Testing the correlations of four spins 1

Let Cᵢⱼ = ⟨Sᵢ·Sⱼ⟩, with ħ = 1. Does any state have these values?
  (a) C₁₂ = 0.2, C₁₃ = −0.7, C₁₄ = −1.5, C₂₃ = −1.3, C₂₄ = −1, C₃₄ = 0.2
  (b) C₁₂ = −1.8, C₁₃ = −1.2, C₁₄ = 0.4, C₂₃ = 0.4, C₂₄ = −0.5, C₃₄ = −1.4
  (c) C₁₂ = −0.1, C₁₃ = −1.4, C₁₄ = −0.7, C₂₃ = −0.4, C₂₄ = −1.4, C₃₄ = −0.1
  (d) C₁₂ = −0.8, C₁₃ = 0, C₁₄ = −1, C₂₃ = −1.4, C₂₄ = 0, C₃₄ = −0.9

(a) Each lies in a pair's range, [−2, 1]. The total spin S of a group fixes Σ Sᵢ·Sⱼ over its pairs at [S(S+1) − Σ s(s+1)]/2, and two groups with largest spins a ≥ b have a scalar product of at least −b(a + 1). So sums of C have floors, which the tables test on each group of sites.

For three sites, the sum over all pairs is at least (0 − 3·2)/2, at S = 0. The sum from each site in turn to the rest, such as C₁₂ + C₁₃, is at least (−1)·3.
sites | all pairs ≥ −3 | each site with the rest ≥ −3
1 2 3 | −1.8 | −0.5, −1.1, −2
1 2 4 | −2.3 | −1.3, −0.8, −2.5
1 3 4 | −2 | −2.2, −0.5, −1.3
2 3 4 | −2.1 | −2.3, −1.1, −0.8

For four sites, the sum over all pairs is at least (0 − 4·2)/2, at S = 0. The sum from each site in turn to the rest, such as C₁₂ + C₁₃ + C₁₄, is at least (−1)·4. The three ways of splitting them into two pairs give sums such as C₁₃ + C₁₄ + C₂₃ + C₂₄, of at least (−2)·3.
sites | all pairs ≥ −4 | each site with the rest ≥ −4 | two against two ≥ −6
1 2 3 4 | −4.1 | −2, −2.1, −1.8, −2.3 | −4.5, −2.4, −1.3

So no state has them: C₁₂ + C₁₃ + C₁₄ + C₂₃ + C₂₄ + C₃₄ = 0.2 − 0.7 − 1.5 − 1.3 − 1 + 0.2 = −4.1 is 2.5% beyond its floor.

(b) Each lies in a pair's range, [−2, 1].

sites | all pairs ≥ −3 | each site with the rest ≥ −3
1 2 3 | −2.6 | −3, −1.4, −0.8
1 2 4 | −1.9 | −1.4, −2.3, −0.1
1 3 4 | −2.2 | −0.8, −2.6, −1
2 3 4 | −1.5 | −0.1, −1, −1.9

sites | all pairs ≥ −4 | each site with the rest ≥ −4 | two against two ≥ −6
1 2 3 4 | −4.1 | −2.6, −1.9, −2.2, −1.5 | −0.9, −2.4, −4.9

So no state has them: C₁₂ + C₁₃ + C₁₄ + C₂₃ + C₂₄ + C₃₄ = −1.8 − 1.2 + 0.4 + 0.4 − 0.5 − 1.4 = −4.1 is 2.5% beyond its floor.

(c) Each lies in a pair's range, [−2, 1].

sites | all pairs ≥ −3 | each site with the rest ≥ −3
1 2 3 | −1.9 | −1.5, −0.5, −1.8
1 2 4 | −2.2 | −0.8, −1.5, −2.1
1 3 4 | −2.2 | −2.1, −1.5, −0.8
2 3 4 | −1.9 | −1.8, −0.5, −1.5

sites | all pairs ≥ −4 | each site with the rest ≥ −4 | two against two ≥ −6
1 2 3 4 | −4.1 | −2.2, −1.9, −1.9, −2.2 | −3.9, −1.3, −3

So no state has them: C₁₂ + C₁₃ + C₁₄ + C₂₃ + C₂₄ + C₃₄ = −0.1 − 1.4 − 0.7 − 0.4 − 1.4 − 0.1 = −4.1 is 2.5% beyond its floor.

(d) Each lies in a pair's range, [−2, 1].

sites | all pairs ≥ −3 | each site with the rest ≥ −3
1 2 3 | −2.2 | −0.8, −2.2, −1.4
1 2 4 | −1.8 | −1.8, −0.8, −1
1 3 4 | −1.9 | −1, −0.9, −1.9
2 3 4 | −2.3 | −1.4, −2.3, −0.9

sites | all pairs ≥ −4 | each site with the rest ≥ −4 | two against two ≥ −6
1 2 3 4 | −4.1 | −1.8, −2.2, −2.3, −1.9 | −2.4, −4.1, −1.7

So no state has them: C₁₂ + C₁₃ + C₁₄ + C₂₃ + C₂₄ + C₃₄ = −0.8 − 1 − 1.4 − 0.9 = −4.1 is 2.5% beyond its floor.